N-representability conditions along a potential curve: starting from 4 electrons in 5 orbitals of the molecule C#CBC

We compare three geometries.
A. The molecule C₃H₅B (SMILES C#CBC, with its heavy atoms numbered from the left). Bond lengths in Å: B–C4 1.57; B–H6 1.17.
B. The molecule C₃H₅B, with its B–C4 bond stretched from 1.57 to 2.65 Å. Bond lengths in Å: B–H6 1.17.
C. The molecule C₃H₅B, with its B–C4 bond stretched from 1.57 to 3.90 Å. Bond lengths in Å: B–H6 1.17.

We keep 4 electrons in 5 atom-centred combinations of RHF/cc-pVDZ orbitals, and freeze the other 24. They are 1 = sp(B→H6), 2 = s(H6), 3 = sp(B→C4), 4 = sp(C4→B), 5 = p(B).

H = Σ h_pq E_pq + ½ Σ (pq|rs)(E_pq E_rs − δ_qr E_ps), where E_pq = a_p†a_q + b_p†b_q, and a and b annihilate up and down electrons. Our bounds are for this finite model, defined by these rounded integrals, with h_pq = h_qp, (pq|rs) = (qp|rs) = (rs|pq) and all others zero. Repulsion integrals under 3 were replaced by their mean field. All energies are in millihartree. H leaves out the nuclear repulsion and the frozen electrons' energy, which change with the geometry, so only the gaps can be compared between geometries. Each integral is given at A/B/C.
h11 = −1544/−1413/−1346, h22 = −1393/−1317/−1268, h33 = −1537/−1350/−1202, h44 = −1500/−1078/−858, h55 = −1381/−1235/−1156, h12 = −404/−408/−410, h13 = −104/−97/−89, h14 = −12/4/11, h23 = −10/31/57, h24 = −54/−19/−14, h34 = −458/−92/−14
(11|11) = 657/657/659, (11|22) = 470/472/472, (11|33) = 528/460/436, (11|44) = 337/216/152, (11|55) = 494/490/489, (22|22) = 826/831/833, (22|33) = 342/309/298, (22|44) = 240/171/127, (22|55) = 341/339/339, (33|33) = 651/539/481, (33|44) = 469/292/191, (33|55) = 487/433/410, (44|44) = 798/611/541, (44|55) = 339/218/153, (55|55) = 477/473/471
(12|12) = 13/13/12, (13|13) = 53/41/39, (14|14) = 5/0/0, (15|15) = 60/64/66, (23|23) = 8/9/9, (25|25) = 4/4/4, (34|34) = 15/8/5, (35|35) = 55/42/36
(11|12) = 7/12/12, (11|13) = 16/8/4, (11|14) = 19/4/0, (11|23) = 0/−5/−7, (11|34) = 0/−17/−18, (22|12) = 13/13/12, (22|13) = 16/0/−6, (22|14) = 14/5/3, (22|23) = −33/−42/−43, (22|24) = 0/−3/0, (22|34) = 0/−8/−8, (33|12) = −19/−12/−10, (33|13) = 12/18/17, (33|23) = 23/21/19, (33|34) = 31/−5/−12, (44|12) = −12/−5/0, (44|13) = 14/11/6, (44|14) = −32/−6/0, (44|23) = 17/11/6, (44|24) = 0/0/3, (44|34) = 10/−10/−12, (55|12) = −8/−5/−4, (55|13) = 7/6/3, (55|14) = 7/0/0, (55|23) = 9/7/6, (55|34) = 7/−11/−14
(12|13) = 5/0/0, (12|23) = −3/−4/−4, (13|14) = −3/−4/−4, (13|23) = −6/−3/0, (13|34) = 4/0/0, (15|35) = 30/25/23

We want one set of conditions that bounds the energy E of the lowest singlet well at all three geometries. Which are needed where? The variational 2-RDM (two-electron reduced density matrix) lower bound, or bootstrap, is a semidefinite program. Its unknowns are the one- and two-body moments (expectation values), and it minimizes ⟨H⟩ under conditions that the true state meets. The moments that it finds, the minimizer, need not be those of any state. They can be taken real, and averaged over spin rotations and the changes of orbitals' signs that leave H unchanged. We start with the sum rules ⟨N⟩ = 4, ⟨E_pq N⟩ = 4⟨E_pq⟩ and ⟨S²⟩ = 0, and with ⟨O†O⟩ ≥ 0 for every O that removes two electrons (the P condition), adds two (Q) or moves one (G). At each step we try further conditions, going on to larger ones, up to a limit, if none gains much. We shortlist them by their results, and from that list keep the cheapest that lowers the largest gap at least three quarters as much as the best.

For orbital 1, say, n1 = E11, q1 = n1 − 1, S1 is its spin, and s1 and d1 project on single and double occupation. Numbers are computed in floating point unless they are called proved. Proved bounds are rounded outwards. Unproved energies and gains can be off by 1 in their last digit, as we round them so that they add up. Working uses the printed numbers, an expectation value given without working uses the unrounded moments, and a 0 may be a small number rounded.

The upper bounds come from trial states. Their main configurations are given as the number of electrons in each orbital, with their weights rounded down.
At A, the lowest singlet eigenvector is at −5081.564, with 11110 32.3%, 11020 16.9%, 02110 11.9%, 20110 11.4%, 11200 8.5%, 20020 6.4%.
At B, the lowest singlet eigenvector is at −4088.273, with 11110 42.9%, 20110 16.0%, 02110 14.8%, 11020 8.8%, 11200 5.7%, 20020 3.8%.
At C, the lowest singlet eigenvector is at −3735.603, with 11110 52.9%, 20110 20.0%, 02110 18.0%, 11020 2.5%, 11200 1.7%, 20020 1.2%.

Step 1. P, Q and G leave gaps of 0.974, 1.497 and 1.673.

We look at A. We show a few of the moments, rounded, in units of 10⁻⁴. We mostly pick ones that differ a lot from the trial state's, or that a test below depends on.
moment | meaning | trial state | minimizer
n5 | electrons in p(B) | 22 | 32
S1·S3 | spin correlation of sp(B→H6) and sp(B→C4) | 55 | 105
S1·S4 | spin correlation of sp(B→H6) and sp(C4→B) | −62 | −111
S2·S3 | spin correlation of s(H6) and sp(B→C4) | −61 | −111
S2·S4 | spin correlation of s(H6) and sp(C4→B) | 57 | 105
E31² | a pair from sp(B→H6) to sp(B→C4) | −48 | −83
E51E53 | electrons from sp(B→H6) to p(B) and from sp(B→C4) to p(B) | −106 | −144
Against the trial state, the minimizer changes the terms of H that move no electrons by −1.25. Among the others, it saves most on moving two electrons from sp(B→H6) and sp(B→C4) to p(B) (−0.23), then a pair from sp(B→H6) to sp(B→C4) (−0.18), then a pair from sp(B→H6) to p(B) (−0.14).

We look at B.
moment | meaning | trial state | minimizer
d5 | p(B) doubly occupied | 21 | 38
S1·S3 | spin correlation of sp(B→H6) and sp(B→C4) | 61 | 168
S2·S4 | spin correlation of s(H6) and sp(C4→B) | 33 | 128
S4·S5 | spin correlation of sp(C4→B) and p(B) | 0 | −9
E51² | a pair from sp(B→H6) to p(B) | −297 | −384
Against the trial state, the minimizer changes the terms of H that move no electrons by −1.61. Among the others, it saves most on moving a pair from sp(B→H6) to p(B) (−0.56), then two electrons from sp(B→H6) and sp(B→C4) to p(B) (−0.33), then a pair from sp(B→C4) to p(B) (−0.21).

To find the numbered tests, we scan thousands of simple inequalities at the minimizer, and pick a few that it breaks, favouring short ones with a large estimated gain.

(1) The spin of sp(C4→B) can couple to p(B) only while that holds one electron, and S4·S5 is −¾ in a singlet and ¼ in a triplet. So S4·S5 ≥ −¾ s5.
⟨¾ s5 + S4·S5⟩ = ¾(4) + (−9) = −6, which is impossible. The trial state gives 0.

We look at C.
moment | meaning | trial state | minimizer
d5 | p(B) doubly occupied | 26 | 45
S1·S3 | spin correlation of sp(B→H6) and sp(B→C4) | 60 | 193
S1·S4 | spin correlation of sp(B→H6) and sp(C4→B) | −95 | −222
S2·S4 | spin correlation of s(H6) and sp(C4→B) | −12 | 107
E51² | a pair from sp(B→H6) to p(B) | −345 | −464
Against the trial state, the minimizer changes the terms of H that move no electrons by −1.40. Among the others, it saves most on moving a pair from sp(B→H6) to p(B) (−0.79), then two electrons from sp(B→H6) and sp(B→C4) to p(B) (−0.31).

(2) The spin of p(B) can't pair fully with s(H6) and sp(C4→B) at once. They have spin j ≤ 1, and its product with a spin ½ is at least −(j + 1)/2. So S5·(S2 + S4) ≥ −s5.
⟨s5 + S2·S5 + S4·S5⟩ = 6 + 2 + (−14) = −6, which is impossible. The trial state gives 0.

(3) An odd number of electrons in sp(C4→B) leaves a net spin. With Y = q4 and T = 2 S1 + 2 S2 + S4, Y + 2Tz is odd, so its square is at least 1, and averaging over rotations gives 3Y² + 4T² ≥ 3.
⟨Y²⟩ = ⟨1 − s4⟩ = 10000 − 9246 = 754
⟨T²⟩ = ⟨3 s1 + 3 s2 + ¾ s4 + 8 S1·S2 + 4 S1·S4 + 4 S2·S4⟩ = 3(5782) + 3(5855) + ¾(9246) + 8(−4312) + 4(−222) + 4(107) = 6889.5
⟨3Y² + 4T² − 3⟩ = 3(754) + 4(6889.5) − 30000 = −180, which is impossible. The trial state gives 75. Mixing in 180/255 ≈ 71% of the trial state would repair it, so alone it can close at most that much of the gap.

Erdahl's T1 condition is ⟨O†O + OO†⟩ ≥ 0 for any sum O of products of three annihilators. The three-body terms cancel. T2 is like T1, but for products of a creator followed by two annihilators. Braces limit O to some orbitals. Three sets in braces give the orbitals for each of O's three factors. Doublet or quartet limits O to that spin. We can ask that a few orbitals have a positive reduced density matrix, with only the electron numbers and spins that the other orbitals can complete. Its higher moments are new unknowns, shared with any other condition on those orbitals.
A condition's cost is its number of Lagrange multipliers: one for an equation or inequality, and r(r + 1)/2 for each spin block with r rows, which makes 1000 for P, Q and G. Its gain is the rise in the bound when we add it and solve again.
To search for good orbitals for a type of condition, we estimate the gains of many choices at one geometry, solve with up to three of the most promising, and list the best at that geometry. Other candidates may just take the orbitals of a numbered test. In all we solve with 23 conditions, and list 12.
condition | cost | gain at A | gain at B | gain at C | largest gap
(1) alone | 1 | 0.000 | 0.074 | 0.094 | 1.579
(2) alone | 1 | 0.000 | 0.040 | 0.073 | 1.600
(3) alone | 1 | 0.000 | 0.016 | 0.052 | 1.621
T1 on {1,2} | 3 | 0.000 | 0.000 | 0.000 | 1.673
quartet T2 on {5}†{1,5}{4,5} | 6 | 0.004 | 0.074 | 0.100 | 1.573
T1 on {3}{5}{2,4} | 13 | 0.001 | 0.000 | 0.000 | 1.673
(3) for every choice of orbitals | 30 | 0.000 | 0.016 | 0.052 | 1.621
T1 on {1,3,4} | 37 | 0.000 | 0.035 | 0.035 | 1.638
T1 on {3,4,5} | 37 | 0.000 | 0.030 | 0.056 | 1.617
T1 on {4}{2,3,4}{2,4,5} | 61 | 0.001 | 0.016 | 0.111 | 1.562
density matrix of {1,2,3} | 91 | 0.422 | 0.719 | 0.960 | 0.778
T2 on {1,2,3,4}†{4}{1,2} | 172 | 0.008 | 0.188 | 0.342 | 1.331
We keep the density matrix of {1,2,3}, and the gaps become 0.552, 0.778 and 0.713.

Step 2. The largest gap is at B. The unit is now 10⁻⁵.
moment | meaning | trial state | minimizer
d5 | p(B) doubly occupied | 212 | 332
n5 | electrons in p(B) | 425 | 696
S4·S5 | spin correlation of sp(C4→B) and p(B) | 0 | −86
E31 | an electron from sp(B→H6) to sp(B→C4) | 6201 | 6297
E51E53 | electrons from sp(B→H6) to p(B) and from sp(B→C4) to p(B) | −2194 | −2785

(4) W = S4·S5 − S1·S5 vanishes unless p(B) has an unpaired electron. If only orbital 4 has one too, W ≥ −¾, and if only 1 has, W ≥ −¼. If both have, W is 0 in the quartet and ±½√3 in the doublets. So, rounding down, W ≥ −⅞ s5.
⟨⅞ s5 + S4·S5 − S1·S5⟩ = ⅞(33) + (−86) − 10 ≈ −67, which is impossible. The trial state gives 0.

(5) The spin of p(B) can't pair fully with sp(B→H6) and sp(C4→B) at once. They have spin j ≤ 1. So S5·(S1 + S4) ≥ −s5.
⟨s5 + S1·S5 + S4·S5⟩ = 33 + 10 + (−86) = −43, which is impossible. The trial state gives 0.

T2′ extends T2 by letting each of its two squares add its own single annihilators, on any of the same orbitals, to O.
We solve with 18 conditions, and list 9.
condition | cost | gain at A | gain at B | gain at C | largest gap
(4) alone | 1 | 0.000 | 0.061 | 0.183 | 0.717
(5) alone | 1 | 0.000 | 0.039 | 0.076 | 0.739
T1 on {3,4,5} | 37 | 0.043 | 0.074 | 0.016 | 0.704
quartet T2 on {2,3,4}†{1,3}{2,3} | 45 | 0.017 | 0.102 | 0.063 | 0.676
T2′ on {4,5} | 81 | 0.003 | 0.063 | 0.196 | 0.715
density matrix of {1,4,5} | 91 | 0.018 | 0.065 | 0.199 | 0.713
T1 on {3,4}{2,4,5}{3,4,5} | 146 | 0.106 | 0.155 | 0.082 | 0.631
T1 on {2,3,4,5} | 220 | 0.119 | 0.196 | 0.122 | 0.591
T2′ on {1,4}†{1,4}{2,3} | 336 | 0.086 | 0.081 | 0.000 | 0.713
We keep T1 on {3,4}{2,4,5}{3,4,5}, and the gaps become 0.446, 0.623 and 0.631.

Step 3. The largest gap is at C.
moment | meaning | trial state | minimizer
d5 | p(B) doubly occupied | 258 | 339
S2·S4 | spin correlation of s(H6) and sp(C4→B) | −118 | 5
S3·S5 | spin correlation of sp(B→C4) and p(B) | 0 | 44
S4·S5 | spin correlation of sp(C4→B) and p(B) | 0 | −114
E51² | a pair from sp(B→H6) to p(B) | −3450 | −3934

(6) W = 2 S4·S5 − S3·S5 vanishes unless p(B) has an unpaired electron. If only orbital 4 has one too, W ≥ −3/2, and if only 3 has, W ≥ −¼. If both have, W is ¼ in the quartet and −¼ ± ½√7 in the doublets. So, rounding down, W ≥ −(13/8) s5.
⟨(13/8) s5 + 2 S4·S5 − S3·S5⟩ = (13/8)(36) + 2(−114) − 44 = −213.5, which is impossible. The trial state gives 0.

(7) The spin of sp(B→C4) can couple to p(B) only while that holds one electron. So S3·S5 ≤ ¼ s5.
⟨¼ s5 − S3·S5⟩ = ¼(36) − 44 = −35, which is impossible. The trial state gives 0.

We solve with 14 conditions, and list 7.
condition | cost | gain at A | gain at B | gain at C | largest gap
density matrix of {3,5} | 15 | 0.011 | 0.008 | 0.025 | 0.615
T2′ on {4,5} | 81 | 0.001 | 0.037 | 0.161 | 0.586
density matrix of {3,4,5} | 91 | 0.045 | 0.062 | 0.163 | 0.561
quartet T2 on {1,2,3}†{1,3,4}{2,3,4} | 171 | 0.259 | 0.297 | 0.406 | 0.326
doublet T1 on {1,2,3,4} | 210 | 0.119 | 0.084 | 0.107 | 0.539
T1 on {1,2,3,5} | 220 | 0.022 | 0.070 | 0.124 | 0.553
T1 on {4,5}{1,2,4}{1,3,4,5} | 423 | 0.075 | 0.072 | 0.157 | 0.551
We keep quartet T2 on {1,2,3}†{1,3,4}{2,3,4}, and the gaps become 0.187, 0.326 and 0.225.

Step 4. The largest gap is at B.
moment | meaning | trial state | minimizer
d5 | p(B) doubly occupied | 212 | 252
S2·S3 | spin correlation of s(H6) and sp(B→C4) | −679 | −824
S2·S4 | spin correlation of s(H6) and sp(C4→B) | 326 | 449
S4·S5 | spin correlation of sp(C4→B) and p(B) | 0 | −11
E53² | a pair from sp(B→C4) to p(B) | −1180 | −1479

(8) W = 2 S4·S5 + S2·S5 vanishes unless p(B) has an unpaired electron. If only orbital 4 has one too, W ≥ −3/2, and if only 2 has, W ≥ −¾. If both have, W is ¾ in the quartet and −¾ ± ½√3 in the doublets. So, rounding down, W ≥ −(13/8) s5.
⟨(13/8) s5 + 2 S4·S5 + S2·S5⟩ = −7, which is impossible. The trial state gives 0.

We solve with 16 conditions, and list 8.
condition | cost | gain at A | gain at B | gain at C | largest gap
T1 on {1,2,3} | 37 | 0.000 | 0.000 | 0.000 | 0.326
(8) for every choice of orbitals | 60 | 0.004 | 0.004 | 0.003 | 0.322
quartet T2 on {1,2,3,4}†{1,3}{2,3} | 78 | 0.000 | 0.019 | 0.002 | 0.307
T2′ on {1,5} | 81 | 0.000 | 0.001 | 0.001 | 0.325
density matrix of {2,4,5} | 91 | 0.009 | 0.009 | 0.003 | 0.317
doublet T1 on {1,2,3,4} | 210 | 0.000 | 0.004 | 0.001 | 0.322
T1 on {1,3,4,5} | 220 | 0.007 | 0.003 | 0.000 | 0.323
density matrices of {1,4,5}, {2,3,4} and {3,4,5} | 273 | 0.126 | 0.190 | 0.119 | 0.136
We keep the density matrices of {1,4,5}, {2,3,4} and {3,4,5}, and the gaps become 0.061, 0.136 and 0.106.

The non-parallelity error, the largest gap less the smallest, has gone from 0.699 to 0.075. For comparison, P, Q and G would leave 0.097, 0.275 and 0.384 with all of T1 at a cost of 875, or 0.001, 0.006 and 0.005 with all of T2′ at a cost of 10455.

For the conditions that we kept, the Lagrange multipliers write H as a constant plus terms with nonnegative expectation values (a sum-of-squares certificate, too long to print). Rounding them and the trial states, checking in exact arithmetic and rounding the result outwards proves −5081.625 ≤ E(A) ≤ −5081.563, −4088.410 ≤ E(B) ≤ −4088.272 and −3735.709 ≤ E(C) ≤ −3735.602.
Evaluating the certificate in the trial state shows where the remaining gap at B is, rounded so as to add up: 0.019 in P, 0.043 in Q, 0.018 in G, 0.005 in the density matrix of {1,2,3}, 0.013 in T1 on {3,4}{2,4,5}{3,4,5}, 0.028 in quartet T2 on {1,2,3}†{1,3,4}{2,3,4} and 0.010 in the density matrices of {1,4,5}, {2,3,4} and {3,4,5}.